Uncertainty principles compared for a quadratic potential with a 1/r³ core in three dimensions

(a) A particle in three dimensions has H = −∇² + V with V = r²/4 + 2/r³ (ħ²/2m = 1). E₀ is its lowest energy. Find which inequalities for the kinetic energy T bound E₀, and how well.
(b) E₀ is its lowest energy with angular momentum ℓ = 1. The rest is as in (a).
(c) E₀ is its lowest energy with angular momentum ℓ = 2. The rest is as in (a).

Bounds are rounded outwards (lower ones down, upper ones up). Gaps and percentages come from the rounded numbers as printed.

(a) The ground state has no node, so work among radial states. Here ∇²ψ = ψ″ + 2ψ′/r, with weight r².

The radial field r^q has divergence (q + 2)r^(q − 1), so Cauchy–Schwarz gives 4T⟨r^(2q)⟩ ≥ (q + 2)²⟨r^(q − 1)⟩². The power means ⟨r^k⟩^(1/k) grow with k.

Hardy, q = −1. T ≥ (1/4)⟨1/r²⟩, so H ≥ U = r²/4 + 1/(4r²) + 2/r³, and
  r³(U − 6/5) = r⁵/4 − 6r³/5 + r/4 + 2 = r(r − 5/3)²(r²/4 + 5r/6 + 53/60) + (17/27)(r − 7/4)² + 31/432 ≥ 0
gives E₀ ≥ 6/5 = 1.2.

Coulomb, q = 0. With s = 1/⟨1/r⟩, T ≥ 1/s², while ⟨r²⟩ ≥ s² and ⟨1/r³⟩ ≥ 1/s³. So ⟨H⟩ ≥ F = s²/4 + 1/s² + 2/s³, and
  s³(F − 29/20) = s⁵/4 − 29s³/20 + s + 2 = (s − 9/5)²(s³/4 + 9s²/10 + 49s/50 + 153/250) + 7s/250 + 107/6250 ≥ 0
gives E₀ ≥ 29/20 = 1.45.

Heisenberg, q = 1. With s = √⟨r²⟩, T ≥ 9/(4s²), while ⟨r²⟩ = s² and ⟨1/r³⟩ ≥ 1/s³. So ⟨H⟩ ≥ F = s²/4 + 9/(4s²) + 2/s³, and
  s³(F − 9/5) = s⁵/4 − 9s³/5 + 9s/4 + 2 = s(s − 39/20)²(s²/4 + 39s/40 + 1683/1600) + (3159/8000)(s − 9/4)² + 17397s/640000 + 121/128000 ≥ 0
gives E₀ ≥ 9/5 = 1.8.

Upper bound. The mean energy of any trial state is at least E₀. Take ψ = φ = r^(7/2) e^(−9r/4), so that ψ′/φ = 7/(2r) − 9/4. Averaging over the normalized φ², ⟨rⁿ⁺¹⟩/⟨rⁿ⟩ = 2(n + 10)/9, so ⟨1/r³⟩ = 81/448, ⟨1/r²⟩ = 9/32, ⟨1/r⟩ = 1/2 and ⟨r²⟩ = 440/81. Then
  kinetic = ⟨81/16 − 63/(4r) + 49/(4r²)⟩ = 81/16 − 63/8 + 441/128 = 81/128
  potential = ⟨r²/4 + 2/r³⟩ = 110/81 + 81/224 = 31201/18144
and E₀ ≤ 81/128 + 31201/18144 < 2.353.

A more flexible state does better. Take ψ = (1 − r/6)φ with φ = r^(8/3) e^(−5r/3), so that ψ′/φ = 5r/18 − 41/18 + 8/(3r). Averaging over the normalized φ², ⟨rⁿ⁺¹⟩/⟨rⁿ⟩ = (3n + 25)/10, so ⟨1/r³⟩ = 125/836, ⟨1/r²⟩ = 50/209, ⟨1/r⟩ = 5/11, ⟨r⟩ = 5/2, ⟨r²⟩ = 7, ⟨r³⟩ = 217/10 and ⟨r⁴⟩ = 3689/50. Then
  norm = ⟨r²/36 − r/3 + 1⟩ = 7/36 − 5/6 + 1 = 13/36
  kinetic = ⟨25r²/324 − 205r/162 + 2161/324 − 328/(27r) + 64/(9r²)⟩ = 175/324 − 1025/324 + 2161/324 − 1640/297 + 3200/1881 = 463/2052
  potential = ⟨r⁴/144 − r³/12 + r²/4 + 1/(18r) − 2/(3r²) + 2/r³⟩ = 3689/7200 − 217/120 + 7/4 + 5/198 − 100/627 + 125/418 = 103469/167200
and E₀ ≤ (463/2052 + 103469/167200)/(13/36) < 2.339.

So 1.800 ≤ E₀ ≤ 2.339, a gap of 45% of the zero-point energy (1.20). Numerically (uncertified) E₀ ≈ 2.3284. On the same scale the lower bounds 1.200, 1.450 and 1.800 miss it by 94%, 73% and 44%, and the upper bounds 2.353 and 2.339 by 2.1% and 0.88%.

(b) Writing ψ = rYf(r), with Y a spherical harmonic, makes f a radial function in 5 dimensions, with ∇²f = f″ + 4f′/r and weight r⁴.

The radial field r^q has divergence (q + 4)r^(q − 1), so Cauchy–Schwarz gives 4T⟨r^(2q)⟩ ≥ (q + 4)²⟨r^(q − 1)⟩².

Hardy, q = −1. T ≥ (9/4)⟨1/r²⟩, so H ≥ U = r²/4 + 9/(4r²) + 2/r³, and
  r³(U − 9/5) = r⁵/4 − 9r³/5 + 9r/4 + 2 = r(r − 39/20)²(r²/4 + 39r/40 + 1683/1600) + (3159/8000)(r − 9/4)² + 17397r/640000 + 121/128000 ≥ 0
gives E₀ ≥ 9/5 = 1.8.

Coulomb, q = 0. With s = 1/⟨1/r⟩, T ≥ 4/s², while ⟨r²⟩ ≥ s² and ⟨1/r³⟩ ≥ 1/s³. So ⟨H⟩ ≥ F = s²/4 + 4/s² + 2/s³, and
  s³(F − 11/5) = s⁵/4 − 11s³/5 + 4s + 2 = s(s − 13/6)²(s²/4 + 13s/12 + 317/240) + (689/1080)(s − 7/4)² + 31s/960 + 799/17280 ≥ 0
gives E₀ ≥ 11/5 = 2.2.

Heisenberg, q = 1. With s = √⟨r²⟩, T ≥ 25/(4s²), while ⟨r²⟩ = s² and ⟨1/r³⟩ ≥ 1/s³. So ⟨H⟩ ≥ F = s²/4 + 25/(4s²) + 2/s³, and
  s³(F − 53/20) = s⁵/4 − 53s³/20 + 25s/4 + 2 = (s − 7/3)²(s³/4 + 7s²/6 + 43s/30 + 91/270) + 31s/1620 + 401/2430 ≥ 0
gives E₀ ≥ 53/20 = 2.65.

Upper bound. Take f = φ = r^(7/2) e^(−5r/2), so that f′/φ = 7/(2r) − 5/2. Averaging over the normalized φ², ⟨rⁿ⁺¹⟩/⟨rⁿ⟩ = (n + 12)/5, so ⟨1/r³⟩ = 25/198, ⟨1/r²⟩ = 5/22, ⟨1/r⟩ = 5/11 and ⟨r²⟩ = 156/25. Then
  kinetic = ⟨25/4 − 35/(2r) + 49/(4r²)⟩ = 25/4 − 175/22 + 245/88 = 95/88
  potential = ⟨r²/4 + 2/r³⟩ = 39/25 + 25/99 = 4486/2475
and E₀ ≤ 95/88 + 4486/2475 = 57263/19800 < 2.893.

So 2.650 ≤ E₀ ≤ 2.893, a gap of 14% of the height above the bottom of the well (1.74). Numerically (uncertified) E₀ ≈ 2.8689. On the same scale the lower bounds 1.800, 2.200 and 2.650 miss it by 61%, 38% and 13%, and the upper by 1.4%.

(c) Writing ψ = r²Yf(r), with Y a spherical harmonic, makes f a radial function in 7 dimensions, with ∇²f = f″ + 6f′/r and weight r⁶.

The radial field r^q has divergence (q + 6)r^(q − 1), so Cauchy–Schwarz gives 4T⟨r^(2q)⟩ ≥ (q + 6)²⟨r^(q − 1)⟩².

Hardy, q = −1. T ≥ (25/4)⟨1/r²⟩, so H ≥ U = r²/4 + 25/(4r²) + 2/r³, and
  r³(U − 53/20) = r⁵/4 − 53r³/20 + 25r/4 + 2 = (r − 7/3)²(r³/4 + 7r²/6 + 43r/30 + 91/270) + 31r/1620 + 401/2430 ≥ 0
gives E₀ ≥ 53/20 = 2.65.

Coulomb, q = 0. With s = 1/⟨1/r⟩, T ≥ 9/s², while ⟨r²⟩ ≥ s² and ⟨1/r³⟩ ≥ 1/s³. So ⟨H⟩ ≥ F = s²/4 + 9/s² + 2/s³, and
  s³(F − 31/10) = s⁵/4 − 31s³/10 + 9s + 2 = s(s − 5/2)²(s²/4 + 5s/4 + 127/80) + (1/8)(s − 4)² + 5s/64 ≥ 0
gives E₀ ≥ 31/10 = 3.1.

Heisenberg, q = 1. With s = √⟨r²⟩, T ≥ 49/(4s²), while ⟨r²⟩ = s² and ⟨1/r³⟩ ≥ 1/s³. So ⟨H⟩ ≥ F = s²/4 + 49/(4s²) + 2/s³, and
  s³(F − 18/5) = s⁵/4 − 18s³/5 + 49s/4 + 2 = s(s − 27/10)²(s²/4 + 27s/20 + 747/400) + (243/1000)(s − 17/6)² + 517s/40000 + 197/4000 ≥ 0
gives E₀ ≥ 18/5 = 3.6.

Upper bound. Take f = φ = r³ e^(−5r/2), so that f′/φ = 3/r − 5/2. Averaging over the normalized φ², ⟨rⁿ⁺¹⟩/⟨rⁿ⟩ = (n + 13)/5, so ⟨1/r³⟩ = 25/264, ⟨1/r²⟩ = 25/132, ⟨1/r⟩ = 5/12 and ⟨r²⟩ = 182/25. Then
  kinetic = ⟨25/4 − 15/r + 9/r²⟩ = 25/4 − 25/4 + 75/44 = 75/44
  potential = ⟨r²/4 + 2/r³⟩ = 91/50 + 25/132 = 6631/3300
and E₀ ≤ 75/44 + 6631/3300 = 3064/825 < 3.714.

So 3.600 ≤ E₀ ≤ 3.714, a gap of 4.4% of the height above the bottom of the well (2.57). Numerically (uncertified) E₀ ≈ 3.6911. On the same scale the lower bounds 2.650, 3.100 and 3.600 miss it by 41%, 23% and 3.5%, and the upper by 0.89%.